How much do the electrons of Tl⁶¹⁺ repel?

Tl⁶¹⁺ (calcium-like thallium) has 20 electrons and a fixed nucleus, with H = Σᵢ(−½∇ᵢ² − 81/rᵢ) + W (continuum, nonrelativistic, atomic units), where W sums 1/rᵢⱼ over 190 pairs. Bound ⟨W⟩ and ⟨Σ1/rᵢ⟩ in an exact ground state, of energy E.

Bounds are rounded outwards (lower ones down, upper ones up). The gap and percentages come from the printed numbers.

The Hartree–Fock determinant [Ar] 3d² ³F gives E ≤ −15117. So for any number t, a lower bound L on H + tW gives, in the ground state, t⟨W⟩ ≥ L − E ≥ L + 15117. Smearing the 20 electrons to Gaussians of width s lowers their repulsion, and their difference from a screening charge (charges q shaped like exp(−r²/a²)) has a positive Coulomb energy. Dropping that square gives Onsager's inequality W ≥ Σᵢu(rᵢ) − D, with u(r) = maxₛ[Σq erf(r/√(a² + s²))/r − 1/(√(2π)s)] and D = ΣΣqq′/√(π(a² + a′²)). That leaves independent electrons, whose lowest levels we add up. At t = 0, (q, a) = (1.9, 0.019), (6.9, 0.055), (11.2, 0.16) gives D ≤ 1652.57 (the unrounded sum of self-energies near 75.8, 345, 313 and cross terms near 254, 149, 515). At a few radii, with one term for each Gaussian and the smeared electron's self-energy last, adding the terms as rounded:

r | best s | u(r) | screened charge 81 − ru
0.01 | 0.013 | 88 + 136 + 79 − 31 = 272 | 78.3
0.02 | 0.015 | 72 + 131 + 78 − 27 = 254 | 75.9
0.05 | 0.025 | 37.1 + 104.6 + 75.6 − 16.0 = 201.3 | 70.9
0.1 | 0.043 | 19.0 + 66.0 + 67.9 − 9.3 = 143.6 | 66.6
0.2 | 0.080 | 9.5 + 34.4 + 49.6 − 5.0 = 88.5 | 63.3
0.5 | 0.23 | 3.79 + 13.76 + 22.14 − 1.73 = 37.96 | 62.0

Lower bounds on the filled levels of −½∇² − 81/r + u are 1s² −3024.12, 2s² −646.84, 2p⁶ −632.08, 3s² −257.19, 3p⁶ −251.03, 3d² −240.66, so E ≥ −13636.28 − 1652.57 ≥ −15289. That gap, 172 or 1.1% of the upper bound's size, gets divided by t, so t can't be small, while a large t distorts the atom.

The ground state's kinetic energy is |E| (virial theorem), so rescaling it gives the sharper 2|E| − t⟨W⟩ ≤ 2√(|E||L|). As |E| − √(|E||L|) grows with |E| here, 15117 may stand for |E|. The table shows both versions.

t | L | ⟨W⟩, plain | ⟨W⟩, rescaled
−1 | −16767 | ≤ 1650 | ≤ 1608
−0.95 | −16691 | ≤ 1657 | ≤ 1616
−0.7 | −16311 | ≤ 1706 | ≤ 1674
−0.5 | −16013 | ≤ 1792 | ≤ 1767
−0.2 | −15575 | ≤ 2290 | ≤ 2273
0.3 | −14871 | ≥ 820 | ≥ 823
0.7 | −14331 | ≥ 1122 | ≥ 1137
1 | −13940 | ≥ 1177 | ≥ 1200
1.5 | −13316 | ≥ 1200 | ≥ 1238
2 | −12727 | ≥ 1195 | ≥ 1246
3 | −11665 | ≥ 1150 | ≥ 1225

At t = −1, the repulsion is gone, and L = −81²(2/2 + 8/8 + 10/18). Hence ⟨W⟩ ≤ 2(15117 − √(15117 × 16767))/(−1) ≤ 1608.

At t = 2, with u and D multiplied by 3, (q, a) = (2, 0.02), (6.9, 0.063), (10.9, 0.21) gives 3D ≤ 4038.76 (the unrounded sum of self-energies near 239, 904, 677 and cross terms near 707, 350, 1161) and, per electron, the lower bounds 1s² −2609.28, 2s² −366.78, 2p⁶ −331.29, 3s² −88.08, 3p⁶ −76.44, 3d² −56.33, so H + tW ≥ −8687.32 − 4038.76 ≥ −12727. Hence ⟨W⟩ ≥ 2(15117 − √(15117 × 12727))/2 ≥ 1246.

So 1246 ≤ ⟨W⟩ ≤ 1608, around the determinant's 1572. The width is 23% of that value and 2.1 times the energy gap, and rescaling removed 20% of the plain interval. The virial theorem also gives 81⟨Σ1/rᵢ⟩ = ⟨W⟩ + 2|E|, so ⟨Σ1/rᵢ⟩ is between (1246 + 30234)/81 ≥ 388.6 and (1608 + 30578)/81 ≤ 397.4. The determinant has 2 × 80.46 + 2 × 19.15 + 6 × 19.13 + 2 × 7.94 + 6 × 7.87 + 2 × 7.79 ≈ 392.7, subshell by subshell. The ratio of repulsion to nuclear attraction, ⟨W⟩/(⟨W⟩ + 2|E|), lies between 0.039 and 0.051.